A one-dimensional atom A₃BC with contact forces

The real line holds three bosons A of mass 9 and charge −1, one particle B of mass 1 and charge 1 and a fixed centre C of charge 1. H = Σpᵢ²/2mᵢ + Σgᵢⱼδ(xᵢ − xⱼ) over ten pairs (ħ = 1), with the charges' products g(AA) = 1, g(AB) = −1, g(AC) = −1 and g(BC) = 1. Is A₃BC stable, and where is the bottom E of its spectrum?

Decimal bounds are rounded outwards (lower ones down, upper ones up). Percentages come from the printed bounds.

A pair of reduced mass μ has the cusp exp(−κ|x|), with κ = −μg: κ(AA) = −1 × 9/2 = −9/2, κ(AB) = 1 × 9/10 = 9/10, κ(AC) = 1 × 9 = 9 and κ(BC) = −1 × 1 = −1. So AB is bound at −½ × 9/10 × 1 = −9/20 and AC is bound at −½ × 9 × 1 = −9/2.

Share each particle's kinetic energy equally among its attractive pairs (two for A, three for B), which then have reduced masses μ(AB) = 18/7 and μ(AC) = 18. Dropping the AA and BC repulsion leaves E ≥ −Σμg²/2 = −216/7 ≥ −30.8572.

Barta: E is at least the least Hψ/ψ of any positive ψ. The product ψ of the ten cusps cancels every δ, and decays in each gap at the rate a = Σκ of the pairs spanning it. With vᵢ = −∂ᵢ ln ψ/mᵢ, the ten orderings up to reflection have
ordering | a | v | Hψ/ψ = −Σ½mv² | probability, rounded to sum to 1
AAABC | 9/10, 54/5, 297/10, 26 | −1/10, −11/10, −21/10, 37/10, 0 | −1609/50 | 0.0002
AAACB | 9/10, 54/5, 297/10, 17/10 | −1/10, −11/10, −21/10, 0, 17/10 | −1339/50 | 0.0040
AABAC | 9/10, 54/5, 89/10, 26 | −1/10, −11/10, 19/10, −19/10, 0 | −1177/50 | 0.0009
AABCA | 9/10, 54/5, 89/10, 9/10 | −1/10, −11/10, 19/10, 0, 1/10 | −367/50 | 0.0253
AACAB | 9/10, 54/5, 4/5, 17/10 | −1/10, −11/10, 0, −1/10, 17/10 | −349/50 | 0.1488
AACBA | 9/10, 54/5, 4/5, 9/10 | −1/10, −11/10, 0, −1/10, 1/10 | −277/50 | 0.2811
ABAAC | 9/10, 4/5, 89/10, 26 | −1/10, 1/10, −9/10, −19/10, 0 | −997/50 | 0.0118
ABACA | 9/10, 4/5, 89/10, 9/10 | −1/10, 1/10, −9/10, 0, 1/10 | −187/50 | 0.3411
ACAAB | 9/10, 89/10, 4/5, 17/10 | −1/10, 0, 9/10, −1/10, 17/10 | −259/50 | 0.1806
BAAAC | 17/10, 4/5, 89/10, 26 | −17/10, 1/10, −9/10, −19/10, 0 | −1069/50 | 0.0062
The least value, in AAABC, proves E ≥ −1609/50 = −32.1800. The probabilities go as 1/Πa, and averaging with their unrounded values gives E ≤ −5.4976.

The v need not be a gradient. Squaring ∂ᵢ + mᵢvᵢ proves E ≥ −max Σ½mv² whenever the separation speeds of two neighbours, before and after their exchange, add up to at least −2g: −2 for AA, 2 for AB, 2 for AC and −2 for BC. The centre C keeps v = 0. The optimum rounds to this, with v reversed and negated in mirror images.
ordering | v | Σ½mv²
AAABC | 0, 0, −0.95, 2.93, 0 | 8.3537
AAACB | 0, −0.3, −1.3, 0, 0.93 | 8.44245
AABAC | −0.01, −0.81, 0.81, −1.07, 0 | 8.433
AABCA | −0.01, −0.87, 1.49, 0, 0.93 | 8.4086
AACAB | −0.04, −1.04, 0, 0.7, 1.6 | 8.3594
AACBA | −0.2, −1.2, 0, −0.51, 0.59 | 8.3565
ABAAC | −0.74, −0.5, −0.12, −1.12, 0 | 8.2988
ABACA | −0.66, −0.44, −0.8, 0, 0.88 | 8.4218
ACAAB | −0.77, 0, 0.96, −0.04, 1.74 | 8.33625
BAAAC | −1.59, 0.17, −0.23, −1.23, 0 | 8.4402
In AACAB, for instance, AA has 2 × (−1) = −2, AC has 1.04 + 0.96 = 2 with ACAAB, CA has 0.7 + 1.3 = 2 with AAACB and AB has 0.9 + 1.1 = 2 with AACBA. Hence E ≥ −8.44245.

For an upper bound, let the rate in a gap depend freely on the two groups that it separates: a = 3.5 for A–A₂BC, 1.6 for B–A₃C, 22.6 for C–A₃B, 12.6 for A₂–ABC, 3.4 for AB–A₂C, 11 for AC–A₂B and 25.6 for BC–A₃.
ordering | probability | v | Σ½mv² | contacts Σga
AAABC | 0.0025 | −7/18, −91/90, −13/9, 3, 0 | 19.17 | 3.5 + 12.6 − 25.6 + 22.6 = 13.1
AAACB | 0.0360 | −7/18, −91/90, −13/9, 0, 1.6 | 15.95 | 3.5 + 12.6 − 25.6 + 1.6 = −7.9
AABAC | 0.0059 | −7/18, −91/90, 1.6, −58/45, 0 | 14.04 | 3.5 − 12.6 − 11 − 22.6 = −42.7
AABCA | 0.0383 | −7/18, −91/90, 1.6, 0, 7/18 | 7.242 | 3.5 − 12.6 + 11 − 3.5 = −1.6
AACAB | 0.2710 | −7/18, −91/90, 0, 0.2, 1.6 | 6.741 | 3.5 − 12.6 − 3.4 − 1.6 = −14.1
AACBA | 0.1239 | −7/18, −91/90, 0, −0.1, 7/18 | 5.967 | 3.5 − 12.6 + 3.4 − 3.5 = −9.2
ABAAC | 0.0220 | −7/18, 0.1, −38/45, −58/45, 0 | 11.37 | −3.5 − 3.4 + 11 − 22.6 = −18.5
ABACA | 0.1419 | −7/18, 0.1, −38/45, 0, 7/18 | 4.575 | −3.5 − 3.4 − 11 − 3.5 = −21.4
ACAAB | 0.3104 | −7/18, 0, 38/45, 0.2, 1.6 | 5.349 | −3.5 − 11 + 3.4 − 1.6 = −12.7
BAAAC | 0.0481 | −1.6, −0.2, −38/45, −58/45, 0 | 12.14 | −1.6 + 3.4 + 11 − 22.6 = −9.8
The unrounded entries give E ≤ −6.6899, and sums of 3, 8 and 24 such functions, with identical particles told apart and then symmetrized, give −6.8958, −7.0452 and −7.1000 (2.4 s).

Against E ≤ −7.1000, relative gaps are 335% for shared kinetic energy, 353% for Barta and 18% for the unrounded v, whose bound is −8.3819 (20 ms). Dropping the AA repulsion lowers that to −15.229. Dropping the BC repulsion lowers that to −9.679.

The same bound on the fragments gives thresholds of at least −7.1262 for B + A₃C, at least −6.7520 for A + A₂BC, at least −6.7001 for AB + A₂C, at least −5.7023 for AC + A₂B, at least −4.5109 for A₂ + ABC, at least −1.9783 for C + A₃B and 0 for BC + A₃. The upper bound is not below the value for B + A₃C, so stability is left open.